Raising a lower bound a few Pauli strings at a time: four C–C π bonds of para-xylylene with its C4–C5–C6–H13 dihedral at 80°

para-xylylene (C₈H₈, SMILES C=C1C=CC(=C)C=C1, with its heavy atoms numbered from the left), turned about its C5–C6 bond so that the dihedral C4–C5–C6–H13 is 80° (from 0°). Bond lengths in Å: C1–C2, C5–C6 1.35; C3–C4, C7–C8 1.34. We keep 8 electrons in 10 localized RHF/6-31G orbitals, and freeze the other 48. Filled in the mean field: 1 = π(C3–C4), 2 = π(C7–C8), 3 = π(C1–C2), 4 = π(C5–C6). Empty: 5 = π*(C1–C2), 6 = π*(C3–C4), 7 = π*(C7–C8), 8 = π*(C5–C6), 9 = outer p(C4) + p(C5) + p(C6) + p(C7), 10 = outer p(C2) + p(C3) − p(C6) + p(C8). Outer orbitals lie beyond the valence shells.

We keep only the states in which each of the orbital pairs (1, 6), (2, 7), (3, 5) and (4, 8) holds one up and one down electron. Orbitals 9 and 10 stay empty. Each electron is then a qubit, which is 0 in the first orbital of its pair and 1 in the second. Qubits 1, 2, 3 and 4 are the pairs' up electrons, and 5, 6, 7 and 8 their down electrons. Leaving out states can only raise the energy, so a lower bound for these qubits is not one for the whole active space. In Pauli strings, with rounded coefficients in millihartree and without its constant or any very small terms, H is defined as the average of this sum and its image under the exchange of qubits 1 ↔ 5, 2 ↔ 6, 3 ↔ 7 and 4 ↔ 8:
7 X1 − 379 Z1 − 7 X2 − 379 Z2 − 18 X3 − 373 Z3 + 45 X4 − 326 Z4 − 15 X1X2 − 2 X1Z2 + 2 Z1X2 − 26 X1X3 − 3 X1Z3 + 3 Y1Y3 + 2 Z1X3 + 4 Z1Z3 − 26 X1X4 + 6 Y1Y4 − 5 Z1X4 + 5 Z1Z4 + 124 X1X5 − 12 X1Z5 + 6 Z1Z5 − 16 X1X6 − 6 X1X7 + 2 Z1X7 − 2 X1X8 + 11 X1Z8 + 7 Z1X8 + 26 X2X3 + 3 X2Z3 − 3 Y2Y3 + 2 Z2X3 + 4 Z2Z3 + 26 X2X4 − 6 Y2Y4 − 5 Z2X4 + 5 Z2Z4 + 124 X2X6 + 12 X2Z6 + 6 Z2Z6 + 6 X2X7 + 2 Z2X7 + 2 X2X8 − 11 X2Z8 + 7 Z2X8 − 16 X3X4 + 3 Y3Y4 − 3 Z3X4 + 3 Z3Z4 + 125 X3X7 + 5 X3Z7 + 6 Z3Z7 − 4 X3X8 + 4 X3Z8 + 2 Z3X8 + 111 X4X8 − 48 X4Z8 + 10 Z4Z8

E₀ is the lowest eigenvalue of this H. Its energy is linear in the moments, the expectation values of Pauli strings. As H is real, we can take the state to be real, so that strings with an odd number of Y's have moment zero. We also average the state over the exchange, so that a string and its image have the same moment. Minimizing ⟨H⟩ over all values of the moments that meet a chosen set of necessary conditions is a semidefinite program, and gives a lower bound (the moment or sum-of-squares hierarchy, or bootstrap).

The conditions that we impose are:
- Box bounds: every moment is within ±1.
- The square O†O has ⟨O†O⟩ ≥ 0 for every real combination O of the operators in a chosen basis, so that their moment matrix ⟨A†B⟩ is positive semidefinite. The basis can hold 1 and any string on one or two qubits, times i if it has an odd number of Y's. Products follow from X² = Y² = Z² = 1, XY = iZ, YZ = iX and ZX = iY. A moment enters the program when it first appears in H or in a condition, so a larger basis can bring new unknowns. So we test a candidate on the known part of its matrix, leaving out the operators whose products with it are new moments.

This H is small enough to diagonalize, so we do that first. To make a trial state, we take the main kets of the exact lowest state, and optimize and round their amplitudes. This trial state, which we don't normalize, gives an upper bound. Its kets give the qubits in order, with Z = 1 on 0 and Z = −1 on 1.
ψ = 200|00000000⟩ − 35|00010001⟩ − 33|10001000⟩ − 33|00100010⟩ − 32|01000100⟩ + 6|10011001⟩ + 6|00110011⟩ + 5|10010000⟩ − 5|01010000⟩ + 5|11001100⟩ + 5|10101010⟩ + 5|01100110⟩ + 5|00001001⟩ − 5|00000101⟩ + 5|01010101⟩ + 4|10100000⟩ − 4|01100000⟩ + 4|00001010⟩ − 4|00000110⟩ + 3|00010000⟩ + 3|00110000⟩ + 3|00000001⟩ + 3|00000011⟩ − 2|00011000⟩ + 2|00010100⟩ − 2|10000001⟩ + 2|01000001⟩ − |00101000⟩ + |00100100⟩ − |10000010⟩ + |01000010⟩ − |10111011⟩
Its energy is U ≈ −1491.324, and its correlation energy, counted from its first ket, is 83. By the gap we mean U minus the lower bound, and by a gain or loss a rise or fall of the lower bound. We also use E₀ to judge our progress and decide when to stop.

We start with these operators in the basis:
Basis: 1
The bound is then −2409.

At each step we look for single operators or small groups that would rule out the current minimizer, and shortlist them, mainly by cheap estimates that use ψ. We try each candidate by solving again, and keep the one that raises the bound most per operator. Those that we show or work through are picked afterwards: the winner, and a sample that favours large gains and violations. Choices are made before rounding, and ties or very near ties are broken arbitrarily. Gains, losses and computed bounds follow from the rounded gaps, so a very small gain or loss shows as zero. Moments, matrix entries, weights and other diagnostics are each rounded from unrounded values, so they can disagree in the last digits, or show as zero when small. Numbers are computed in floating point unless they are called proved. Proved bounds are rounded outwards, and the windows between them come from the printed numbers, as do percentages. By the minimizer we mean the optimal moments, taken near their analytic centre if they aren't unique.

In tables, O combines the new operators, and perhaps some already in the basis, so that its square has a negative average at the minimizer.

Steps 1 to 4, showing only what we keep:
step | gap | add | O | ⟨O†O⟩ | in ψ | gain
1 | 918 | Z3, iY3X7 | Z3 + 0.7 iY3X7 − 0.7 | −0.82 | 0.21 | 105
2 | 813 | X2X6, iX2Y6 | X2X6 + 0.7 iX2Y6 + 0.7 | −0.82 | 0.22 | 104
3 | 709 | iY3, iY3X4, iY3Z8 | iY3 − Z3 + iY3X4 − iY3Z8 | −8.0 | 2.0 | 130
4 | 579 | iX1Y3 | iX1Y3 − iY3X4 − iY3X7 | −2.8 | 2.9 | 38

The dual solution is a certificate: it writes ⟨H⟩ as the bound plus nonnegative terms, such as weighted squares. A term's slack is its value in ψ, so the slacks add up to the gap and show where the bound, or ψ, falls short. In a tight certificate, an operator's square can therefore have a large weight only if the operator nearly annihilates ψ. A certificate's split into squares isn't unique, so squares that we quote in different places can come from different splits.

Step 5. The gap is 541. We try 29 candidates, and show 10.
Terms with most slack, taking at most one from each block: 124(1 + ⟨X1X5⟩) has 84; 111(1 + ⟨X4X8⟩) has 73.
(a) The minimizer has ⟨X2X8⟩ = −1 (0.03 in ψ; coefficient 2 in ⟨H⟩, counting every term with this moment), ⟨X1X6⟩ = 1 (0.00 in ψ; coefficient −16 in ⟨H⟩) and ⟨X1X4⟩ = 0.98 (0.05 in ψ; coefficient −26 in ⟨H⟩). For O = iX1Y3 − iY3X4 − iY3X6,
⟨O†O⟩ = 3 − 2⟨X1X4⟩ − 2⟨X1X6⟩ + 2⟨X2X8⟩ = 3.00 − 1.96 − 2.00 − 2.00 = −2.96, against 3.0 in ψ.
Adding iY3X6 would bring in the new moment ⟨X2Z4⟩, and constrain ⟨X2X3⟩, ⟨X1X6⟩, ⟨X2⟩, ⟨X2X7⟩ and ⟨X2X8⟩, whose box-bound terms have slack 25 + 16 + 7 + 6 + 2 = 56. It gains 24.
(b) The minimizer has ⟨X1X2⟩ = 1 (0.00 in ψ; coefficient −15 in ⟨H⟩) and ⟨X2X4⟩ = −1 (−0.05 in ψ; coefficient 26 in ⟨H⟩). For O = iX1Y3 − iX2Y3 − iY3X4,
⟨O†O⟩ = 3 − 2⟨X1X2⟩ − 2⟨X1X4⟩ + 2⟨X2X4⟩ = 3.00 − 2.00 − 1.96 − 2.00 = −2.96, against 2.8 in ψ.
Adding iX2Y3 would bring in the new moment ⟨Y2Y7⟩, and constrain ⟨X2X3⟩, ⟨X2X4⟩, ⟨X1X2⟩, ⟨X2Z8⟩ and 2 more, whose box-bound terms have slack 25 + 25 + 15 + 11 + 13 = 89. It gains 60.
Gains from other candidates: Z1 → 11; iY2 and iY2X6 → 31; Z7 → 11; X1X2 → 21; X1X6 and X3X6 → 33; X2X7 → 29; iY3X5 → 16; iY3Z5 → 38.
We keep iX2Y3. The new certificate has iX2Y3 in the square of iX2Y3 + 0.93 Z3 + 0.93 iY3X4 − 0.87 + …, with weight 14, and its cross terms with iX2Y3 supply all of the coefficient 26 of ⟨X2X3⟩ in ⟨H⟩.

Step 6. The gap is 481. We try 30 candidates, and show 7.
(a) The minimizer has ⟨Z3Z7⟩ = −1 (1.00 in ψ) and ⟨Z3⟩ = 0.93. For O = Z3 + Z7 − 1,
⟨O†O⟩ = 3 + 2⟨Z3Z7⟩ − 4⟨Z3⟩ = 3.00 − 2.00 − 3.72 = −2.72, against 1.2 in ψ.
Adding Z7 would bring in the new moment ⟨Y3Y7⟩, and constrain ⟨Z3Z7⟩, whose box-bound term has slack 12. It gains 11.
(b) The minimizer has ⟨Y3Y4⟩ = −1 (−0.03 in ψ; coefficient 3 in ⟨H⟩), ⟨X1X4⟩ = 1.00 (0.05 in ψ; coefficient −26 in ⟨H⟩) and ⟨Z4⟩ = 1.00. For O = iY3X4 − Y3Y4 − 0.6 iX1Y3 − 0.6,
⟨O†O⟩ = 2.72 − 2⟨Z4⟩ − 1.2⟨X1X4⟩ + 1.2⟨Y3Y4⟩ = 2.72 − 2.00 − 1.20 − 1.20 = −1.68, against 0.75 in ψ.
Adding Y3Y4 would bring in the new moment ⟨X2Y3Y4X6⟩, and constrain ⟨Y3Y4⟩, whose box-bound term has slack 3. It gains 48.
Gains from other candidates: X3 and iZ2Y3 → 46; iZ2Y3 → 21; iY3Z5 → 37; iY3Z6 → 35; Z3Z7 → 15.
We keep Y3Y4. To see why Y3Y4 and iY3X4 go together, note that Y3Y4|00000000⟩ = iY3X4|00000000⟩. So this ket of ψ is annihilated by Y3Y4 − iY3X4. Its square averages to 0.12 in ψ, against 1.0 for Y3Y4 alone. The new certificate has Y3Y4 in the square of iY3X4 − 0.99 Y3Y4 − 0.16 iY3Z8 − 0.01 + …, with weight 154, and its cross terms with Y3Y4 supply all of the coefficient 3 of ⟨Y3Y4⟩ in ⟨H⟩.

Step 7. The gap is 433. We try 30 candidates, and show 9.
The off-diagonal moments that lower the minimizer's energy most, relative to ψ, are ⟨X1X5⟩ = −1 (−0.32 in ψ; coefficient 124 in ⟨H⟩), ⟨X4X8⟩ = −1 (−0.34 in ψ; coefficient 111 in ⟨H⟩) and ⟨X1X6⟩ = 1 (0.00 in ψ; coefficient −16 in ⟨H⟩).
The minimizer has ⟨Z1Z3⟩ = −1 (0.89 in ψ), ⟨Z1Z4⟩ = −1 (0.89 in ψ), ⟨Z3Z4⟩ = −1 (0.89 in ψ), ⟨Z1⟩ = 1, ⟨Z3⟩ = 0.94 and ⟨Z4⟩ = 0.99. For O = X3 + iY3 − iZ1Y3 − iY3Z4,
⟨O†O⟩ = 4 − 2⟨Z3⟩ + 2⟨Z1Z3⟩ + 2⟨Z3Z4⟩ − 2⟨Z1⟩ − 2⟨Z4⟩ + 2⟨Z1Z4⟩ = 4.00 (diagonal) − 11.86 (cross terms) = −7.86, against 3.7 in ψ.
Adding X3, iZ1Y3 and iY3Z4 would bring in 7 new moments, and constrain ⟨Z1⟩, ⟨Z4Z8⟩, ⟨Z1Z4⟩, ⟨Z1Z3⟩ and 9 more, whose box-bound terms have slack 21 + 20 + 9 + 8 + 30 = 88. They gain 76, and separately they gain 18, 16 and 20.
Other candidates:
add | O | ⟨O†O⟩ | in ψ | gain
Z2 | Z2 + Z3 − 1 | −2.8 | 1.0 | 11
Z7 | Z3 + Z7 − 1 | −2.8 | 1.2 | 11
Z1Z3 | Z3 − Z1Z3 − 1 | −2.9 | 1.0 | 10
X3X4 | X3X4 + iY3X4 − Y3Y4 | −2.9 | 1.0 | 9
iY3Z4 | iY3 − iY3Z4 − iY3Z8 | −3.0 | 1.2 | 20
iY3Z5 | iY3 − iY3Z5 − iY3Z8 | −3.0 | 1.0 | 34
iY3Z6 | iY3 − iY3Z6 − iY3Z8 | −2.9 | 1.0 | 30
iY3Z7 | iY3 − iY3Z7 − iY3Z8 | −2.9 | 1.0 | 12
We keep iY3Z5. Note that iY3Z5|00000000⟩ = iY3|00000000⟩. So this ket of ψ is annihilated by iY3Z5 − iY3. Its square averages to 0.11 in ψ, against 1.0 for iY3Z5 alone. The new certificate has iY3Z5 in the square of iY3Z5 − 0.99 iY3 − 0.03 iX1Y3 + 0.018 iY3X4 + …, with weight 191, and its cross terms with iY3Z5 supply all of the coefficient 7 of ⟨Z1X8⟩ in ⟨H⟩.

Step 8. The gap is 399. We try 29 candidates, and show 13.
Terms with most slack: 124(1 + ⟨X1X5⟩) has 84; 111(1 + ⟨X4X8⟩) has 73; the square of iY3 − 0.91 iY3Z5 − 0.36 iX2Y3 + 0.32 Y3Y4 + … with weight 75 has 23.
(a) The minimizer has ⟨X2X8⟩ = −1 (0.03 in ψ; coefficient 2 in ⟨H⟩), ⟨Z1X6⟩ = 0.98 (0.00 in ψ; coefficient 0 in ⟨H⟩) and ⟨Z1X4⟩ = 1 (0.02 in ψ; coefficient −5 in ⟨H⟩). For O = iX2Y3 − iY3Z5 + iY3X8,
⟨O†O⟩ = 3 − 2⟨Z1X6⟩ + 2⟨X2X8⟩ − 2⟨Z1X4⟩ = 3.00 − 1.96 − 2.00 − 2.00 = −2.96, against 3.0 in ψ.
Adding iY3X8 would bring in the new moment ⟨X2Y3Y6X8⟩, and constrain ⟨X4X8⟩, ⟨Z1X4⟩, ⟨X1X8⟩ and ⟨X2X8⟩, whose box-bound terms have slack 73 + 5 + 2 + 2 = 82. It gains 97.
(b) The minimizer has ⟨X2Z6⟩ = −1 (0.00 in ψ; coefficient 12 in ⟨H⟩), ⟨X2⟩ = 0.98 (0.00 in ψ; coefficient −7 in ⟨H⟩) and ⟨Z2⟩ = 0.95. For O = iY6 − X2X6 − iX2Y6,
⟨O†O⟩ = 3 + 2⟨X2Z6⟩ − 2⟨X2⟩ − 2⟨Z2⟩ = 3.00 − 2.00 − 1.96 − 1.90 = −2.86, against 1.1 in ψ.
Adding iY6 would bring in 5 new moments, and constrain ⟨X2Z6⟩, whose box-bound term has slack 12. It gains 22.
Gains from other candidates: X2 and iY2X6 → 37; Z5 and iX1Y5 → 100; Z7 → 11; iZ1Y3 → 22; Z1Z3 → 8; Y2Y3 → 22; iY3Z4 → 20; iY3X5 → 21; iY3X6 → 22; iY3Z6 → 38; iY3Z7 → 20.
We keep iY3X8.

Step 9. The gap is 302. We try 30 candidates, and show 7.
(a) The minimizer has ⟨X1X5⟩ = −1 (−0.32 in ψ; coefficient 124 in ⟨H⟩) and ⟨Z1⟩ = 1.00. For O = Z5 + 0.7 iX1Y5 − 0.7,
⟨O†O⟩ = 1.98 + 1.4⟨X1X5⟩ − 1.4⟨Z1⟩ = 1.98 − 1.40 − 1.40 = −0.82, against 0.21 in ψ.
Adding Z5 and iX1Y5 would bring in 11 new moments, and constrain ⟨X1X5⟩, whose box-bound term has slack 84. They gain 101, though neither helps alone.
(b) The minimizer has ⟨X2⟩ = 1.00 (0.00 in ψ; coefficient −7 in ⟨H⟩), ⟨X2Z6⟩ = −1 (0.00 in ψ; coefficient 12 in ⟨H⟩) and ⟨Z2⟩ = 0.95. For O = iY3 − iX2Y3 − iY3Z6,
⟨O†O⟩ = 3 − 2⟨X2⟩ − 2⟨Z2⟩ + 2⟨X2Z6⟩ = 3.00 − 2.00 − 1.90 − 2.00 = −2.90, against 1.1 in ψ.
Adding iY3Z6 would bring in the new moments ⟨Z1Z2⟩ and ⟨X1Z6⟩, and constrain ⟨X2Z6⟩, ⟨Z2Z4⟩, ⟨Z2X8⟩, ⟨Z2X4⟩ and 2 more, whose box-bound terms have slack 12 + 9 + 7 + 5 + 4 = 37. It gains 43.
Gains from other candidates: X2 → 15; X3 → 16; iY6 → 24; X1X2 → 18; iY3Z7 → 22.
We keep Z5 and iX1Y5. Note that Z5|00000000⟩ = |00000000⟩. So this ket of ψ is annihilated by Z5 − 1. Its square averages to 0.11 in ψ, against 1.0 for Z5 alone. The new certificate has Z5 in the square of Z5 + 0.34 iX1Y5 − 0.94, with weight 182, and its cross terms with Z5 supply all of the coefficient 124 of ⟨X1X5⟩ in ⟨H⟩.

Step 10. The gap is 200.9. We try 30 candidates, and show 10.
(a) The minimizer has ⟨Z1Z3⟩ = −1 (0.89 in ψ), ⟨Z1⟩ = 0.94 and ⟨Z3⟩ = 0.93. For O = iY3 − iY3Z5 − iY3Z7,
⟨O†O⟩ = 3 − 2⟨Z1⟩ − 2⟨Z3⟩ + 2⟨Z1Z3⟩ = 3.00 − 1.88 − 1.86 − 2.00 = −2.74, against 1.0 in ψ.
Adding iY3Z7 would bring in 4 new moments, and constrain ⟨Z1Z3⟩, ⟨Z3Z4⟩, ⟨X3Z7⟩, ⟨Z3X4⟩ and ⟨Z3X8⟩, whose box-bound terms have slack 8 + 6 + 5 + 3 + 2 = 24. It gains 21.6.
(b) The minimizer has ⟨X2Z6⟩ = −1 (0.00 in ψ; coefficient 12 in ⟨H⟩), ⟨X2⟩ = 0.97 (0.00 in ψ; coefficient −7 in ⟨H⟩) and ⟨Z2⟩ = 0.95. For O = iY3 − iX2Y3 − iY3Z6,
⟨O†O⟩ = 3 − 2⟨X2⟩ − 2⟨Z2⟩ + 2⟨X2Z6⟩ = 3.00 − 1.94 − 1.90 − 2.00 = −2.84, against 1.1 in ψ.
Adding iY3Z6 would bring in the new moments ⟨Z1Z2⟩, ⟨X1Z6⟩ and ⟨Y1Z2X5Y7⟩, and constrain ⟨X2Z6⟩, ⟨Z2Z4⟩, ⟨Z2X8⟩, ⟨Z2X4⟩ and 2 more, whose box-bound terms have slack 12 + 9 + 7 + 5 + 4 = 37. It gains 43.6.
Gains from other candidates: Z1 → 21.0; Z2 → 10.5; Z2 and Z4 → 25.5; Z7 and Z3Z7 → 26.0; Z1Z3 → 7.7; iY2Z6 → 11.8; Z3Z7 → 16.5; Z5Z7 → 6.9.
We keep iY3Z6. Note that iY3Z6|00000000⟩ = iY3|00000000⟩. So this ket of ψ is annihilated by iY3Z6 − iY3. Its square averages to 0.10 in ψ, against 1.0 for iY3Z6 alone. The new certificate has iY3Z6 in the square of iY3 − 0.9 iY3Z6 − 0.27 iX2Y3 − 0.16 iY3X4 + …, with weight 24, and its cross terms with iY3Z6 supply all of the coefficient 12 of ⟨X2Z6⟩ in ⟨H⟩.

Step 11. The gap is 157.3. We try 29 candidates, and show 11.
Terms with most slack: 10(1 + ⟨Z4Z8⟩) has 20; the square of iX1Y3 − iX2Y3 − 0.86 Z3 + 0.82 + … with weight 7.8 has 17; 16(1 − ⟨X1X6⟩) has 16.
(a) The minimizer has ⟨X1X6⟩ = 1 (0.00 in ψ; coefficient −16 in ⟨H⟩), ⟨X1X2⟩ = 0.67 (0.00 in ψ; coefficient −15 in ⟨H⟩) and ⟨X1X5⟩ = −0.35. For O = iX2Y5 − 0.9 Z5 − 0.7 iX1Y5,
⟨O†O⟩ = 2.3 − 1.8⟨X1X6⟩ − 1.4⟨X1X2⟩ + 1.26⟨X1X5⟩ = 2.30 − 1.80 − 0.94 − 0.44 = −0.88, against 1.9 in ψ.
Adding iX2Y5 would bring in 7 new moments, and constrain ⟨X1X6⟩, whose box-bound term has slack 16. It gains 17.6.
(b) The minimizer has ⟨Z1Z3⟩ = −1 (0.89 in ψ), ⟨Z1⟩ = 0.94 and ⟨Z3⟩ = 0.93. For O = iY3 − iY3Z5 − iY3Z7,
⟨O†O⟩ = 3 − 2⟨Z1⟩ − 2⟨Z3⟩ + 2⟨Z1Z3⟩ = 3.00 − 1.88 − 1.86 − 2.00 = −2.74, against 1.0 in ψ.
Adding iY3Z7 would bring in 4 new moments, and constrain ⟨Z2Z3⟩, ⟨Z1Z3⟩, ⟨Z3Z4⟩, ⟨X3Z7⟩ and 2 more, whose box-bound terms have slack 8 + 8 + 6 + 5 + 5 = 32. It gains 29.4.
Gains from other candidates: X3 → 15.5; Z4 → 5.6; Z6 and iX1Y6 → 17.7; Z1Z3 → 7.1; Y2Y3 → 14.9; X3X4 → 7.4; iX3Y4 → 5.6; Z3Z4 → 5.5; Z5Z7 → 7.0.
We keep iY3Z7. Note that iY3Z7|00000000⟩ = iY3|00000000⟩. So this ket of ψ is annihilated by iY3Z7 − iY3. Its square averages to 0.11 in ψ, against 1.0 for iY3Z7 alone. The new certificate has iY3Z7 in the square of iY3 − 0.47 iY3Z7 − 0.28 Z3 + 0.26 + …, with weight 19, and its cross terms with iY3Z7 supply all of the coefficient 5 of ⟨X3Z7⟩ in ⟨H⟩.

Step 12. The gap is 127.9. We try 29 candidates, and show 10.
(a) The minimizer has ⟨Z1Z5⟩ = −1 (1.00 in ψ) and ⟨Z1⟩ = 0.94. For O = iY3 − iZ1Y3 − iY3Z5,
⟨O†O⟩ = 3 − 4⟨Z1⟩ + 2⟨Z1Z5⟩ = 3.00 − 3.76 − 2.00 = −2.76, against 1.2 in ψ.
Adding iZ1Y3 would bring in the new moments ⟨Z1Z6⟩, ⟨Z1Z8⟩ and ⟨Z1X2Y3Y6⟩, and constrain ⟨Z1Z5⟩ and ⟨Z1X2⟩, whose box-bound terms have slack 12 + 2 = 14. It gains 14.0.
(b) The minimizer has ⟨Z3Z7⟩ = −1 (1.00 in ψ) and ⟨Z3⟩ = 0.93. For O = X3 + iY3 − iY3Z7,
⟨O†O⟩ = 3 − 4⟨Z3⟩ + 2⟨Z3Z7⟩ = 3.00 − 3.72 − 2.00 = −2.72, against 1.2 in ψ.
Adding X3 would bring in the new moments ⟨Z2Z7⟩, ⟨Z3Z8⟩ and ⟨X2X3X6⟩, and constrain ⟨Z3Z7⟩, ⟨X1Z3⟩ and ⟨X2Z3⟩, whose box-bound terms have slack 12 + 3 + 3 = 18. It gains 18.2.
Gains from other candidates: X1X2 → 16.9; Y1Y3 → 15.0; iY2X3 → 7.9; X2X5 → 12.3; iX2Y5 → 16.9; Y2Y6 → 10.4; iY3X5 → 12.6; iX5Y8 → 5.9.
We keep X3.

Step 13. The gap is 109.7. We try 29 candidates, and show 7.
Terms with most slack: 10(1 + ⟨Z4Z8⟩) has 20; the square of iX2Y3 − 0.95 iX1Y3 + 0.83 Z3 − 0.79 + … with weight 8.2 has 16; 16(1 − ⟨X1X6⟩) has 16.
(a) The minimizer has ⟨Z4Z8⟩ = −1 (0.99 in ψ) and ⟨Z4⟩ = 0.92. For O = Z4 + Z8 − 1,
⟨O†O⟩ = 3 + 2⟨Z4Z8⟩ − 4⟨Z4⟩ = 3.00 − 2.00 − 3.68 = −2.68, against 1.2 in ψ.
Adding Z4 and Z8 would bring in 4 new moments, and constrain ⟨Z4Z8⟩, whose box-bound term has slack 20. They gain 17.8, and separately they gain 1.0 and 0.7.
(b) The minimizer has ⟨X1X6⟩ = 1 (0.00 in ψ; coefficient −16 in ⟨H⟩), ⟨X1X2⟩ = 0.69 (0.00 in ψ; coefficient −15 in ⟨H⟩) and ⟨X1X5⟩ = −0.35. For O = iX2Y5 − 0.9 Z5 − 0.7 iX1Y5,
⟨O†O⟩ = 2.3 − 1.8⟨X1X6⟩ − 1.4⟨X1X2⟩ + 1.26⟨X1X5⟩ = 2.30 − 1.80 − 0.97 − 0.44 = −0.91, against 1.9 in ψ.
Adding iX2Y5 would bring in 8 new moments, and constrain ⟨X1X6⟩, whose box-bound term has slack 16. It gains 17.9.
Gains from other candidates: Z2, Z6 and Z2Z6 → 16.1; Y1Y3 → 14.6; iZ1Y3 → 13.3; Y2Y3 → 16.0; iZ2Y3 → 13.9.
We keep iX2Y5.

Step 14. The gap is 91.8. We try 29 candidates, and show 9.
Off the diagonal, the energy is lowered most by ⟨X3X7⟩ = −0.42 (−0.32 in ψ; coefficient 125 in ⟨H⟩), ⟨X4X8⟩ = −0.43 (−0.34 in ψ; coefficient 111 in ⟨H⟩), ⟨X2X3⟩ = −0.35 (−0.04 in ψ; coefficient 26 in ⟨H⟩) and ⟨Y2Y4⟩ = 1 (0.04 in ψ; coefficient −6 in ⟨H⟩).
add | O | ⟨O†O⟩ | in ψ | gain
Z2 | Z2 + 0.7 iX2Y3 − 0.7 | −0.73 | 0.61 | 4.4
Z2, Z6, Z2Z6 | Z2 + Z6 − Z2Z6 − 1 | −7.5 | 0.39 | 16.7
iY1X3 | Z3 − 0.7 iY1X3 − 0.7 | −0.69 | 0.61 | 5.7
Z1X3, X3Z5 | X3 − Z1X3 − X3Z5 | −2.8 | 1.2 | 10.6
iZ1Y3 | iY3 − iZ1Y3 − iY3Z5 | −2.8 | 1.2 | 13.5
Y2Y3 | Y2Y3 − 0.6 Y3Y4 − 0.5 iX2Y3 − 0.6 | −1.4 | 0.92 | 14.1
iZ2Y3 | iY3 − iZ2Y3 − iY3Z6 | −2.7 | 1.2 | 14.6
iY3Z4 | iY3 − iY3Z4 − iY3Z8 | −2.6 | 1.2 | 17.4
Z3X7 | iY3 + 0.5 X3 − 0.5 iY3Z7 + 0.4 Z3X7 | −0.17 | 0.011 | 2.0
We keep iY3Z4. The new certificate has iY3Z4 in the square of iY3 − 0.59 iY3Z4 − 0.54 iY3Z8 + 0.36 Z3 + …, with weight 16.

Step 15. The gap is 74.4. We try 29 candidates, and show 6.
Terms with most slack: the square of iY3Z8 − 0.98 iX2Y3 + 0.97 iX1Y3 − 0.85 Z3 + … with weight 4.9 has 13; 6.0(1 + ⟨Z1Z5⟩) has 12.
add | O | ⟨O†O⟩ | in ψ | gain
Z2, Z6, Z2Z6 | Z2 + Z6 − Z2Z6 − 1 | −7.5 | 0.39 | 15.8
Y1Y3 | Y1Y3 + 0.6 Y3Y4 − 0.5 iX1Y3 + 0.6 | −1.4 | 0.92 | 12.7
iZ1Y3 | iY3 − iZ1Y3 − iY3Z5 | −2.7 | 1.2 | 13.7
X1X5, Y1Y5 | X1X5 + iX1Y5 − Y1Y5 | −2.7 | 1.2 | 12.0
Z1Z5 | Z5 − Z1Z5 − 1 | −2.7 | 1.2 | 12.0
iZ2Y3 | iY3 − iZ2Y3 − iY3Z6 | −2.8 | 1.2 | 14.0
We keep iZ2Y3.

Steps 16 to 20, showing only what we keep:
step | gap | add | O | ⟨O†O⟩ | in ψ | gain
16 | 60.4 | Y2Y3 | Y2Y3 − 0.6 Y3Y4 − 0.5 iX2Y3 − 0.6 | −1.4 | 0.92 | 14.0
17 | 46.4 | Y1Y3 | Y1Y3 + 0.6 Y3Y4 − 0.5 iX1Y3 + 0.6 | −1.4 | 0.92 | 14.4
18 | 32.0 | iZ1Y3 | iY3 − iZ1Y3 − iY3Z5 | −2.7 | 1.2 | 14.5
19 | 17.53 | iY3X6 | iX2Y3 − Y2Y3 − 0.7 iY3X4 + 0.7 Y3Y4 − 0.5 iY3X8 + 0.4 iY3X6 | −0.12 | 0.076 | 3.96
20 | 13.57 | iY3X5 | iX1Y3 − Y1Y3 + 0.8 iY3X4 − 0.8 Y3Y4 + 0.5 iY3X5 + 0.5 iY3X8 | −0.16 | 0.085 | 4.35

With 25 operators added, the bound is −1500.54 and the gap is 9.22. We stop here to keep the program small.

A cheaper search takes the candidate with the highest score per operator at each step, without trying the others. Let −v be the lowest eigenvalue that the candidate's block would have at the minimizer, and s the average in ψ of that eigenvector's square. From the same start, each score picks up to 14 operators, and stops sooner if it finds no candidate that fits. These are its picks, and the gap after each:
By the violation v: X1, X2 and X7 → 892; X3 → 837; X4 → 810; Z1 → 788; X8 → 756; Z6 → 728; Z8 → 642; Z7 → 618; Z3 → 592; Z5 → 557; Z2 → 543; Z4 → 523.
By the relative violation v/(v + s): Z1 and iY1X5 → 813; Z1X5 → 800; Z1Z4 → 775; X4X8 → 705; X5 → 700; Z8 → 685; Z4Z8 → 666; Y4Y8 → 665; Z5 → 654; iX1Y5 → 653; iZ4Y5 → 649; X5Z6 → 647; X5Z8 → 638.
By their product v²/(v + s): Z5, Z5X6 and Z5Z7 → 900; Z5X8 → 884; iY5 → 839; X3Z5 → 805; Z5Z6 → 774; Z5X7 → 735; X4Z5 → 706; Z5Z8 → 627; X1Z5 → 603; X2Z5 → 579; Z2Z5 → 567; Z3Z5 → 555.
The search above left 200.9 after 14 operators.

The sum-of-squares certificate for the conditions that we chose, rounded to rational numbers and verified in exact arithmetic, proves E₀ ≥ −1500.55. These are some of its main squares:
weight | operator | slack
184 | iX1Y3 − 0.93 Y1Y3 + 0.34 iY3X5 − 0.08 iY3X4 + … | 0.6
183 | iX2Y3 − 0.93 Y2Y3 + 0.34 iY3X6 + 0.08 iY3X4 + … | 0.6
180 | Z3 + 0.35 iY3X7 − 0.06 iY3X4 − 0.93 + … | 0.5
145 | iY3X4 − 0.92 Y3Y4 + 0.38 iY3X8 + 0.25 iY3 + … | 1.8
69 | iY3 − 0.18 iZ2Y3 + 0.17 X3 − 0.17 iY3Z4 + … | 2.1
3.8 | iY3Z6 + 0.56 X3 − 0.54 iY3Z5 + 0.54 iZ2Y3 + … | 1.3

With the trial state, we have proved −1500.55 ≤ E₀ ≤ −1491.32, a window of 9.23, or 11% of ψ's correlation energy. Our earlier diagonalization gave E₀ ≈ −1492.16, so the lower bound is off by 8.39 and the upper by 0.84.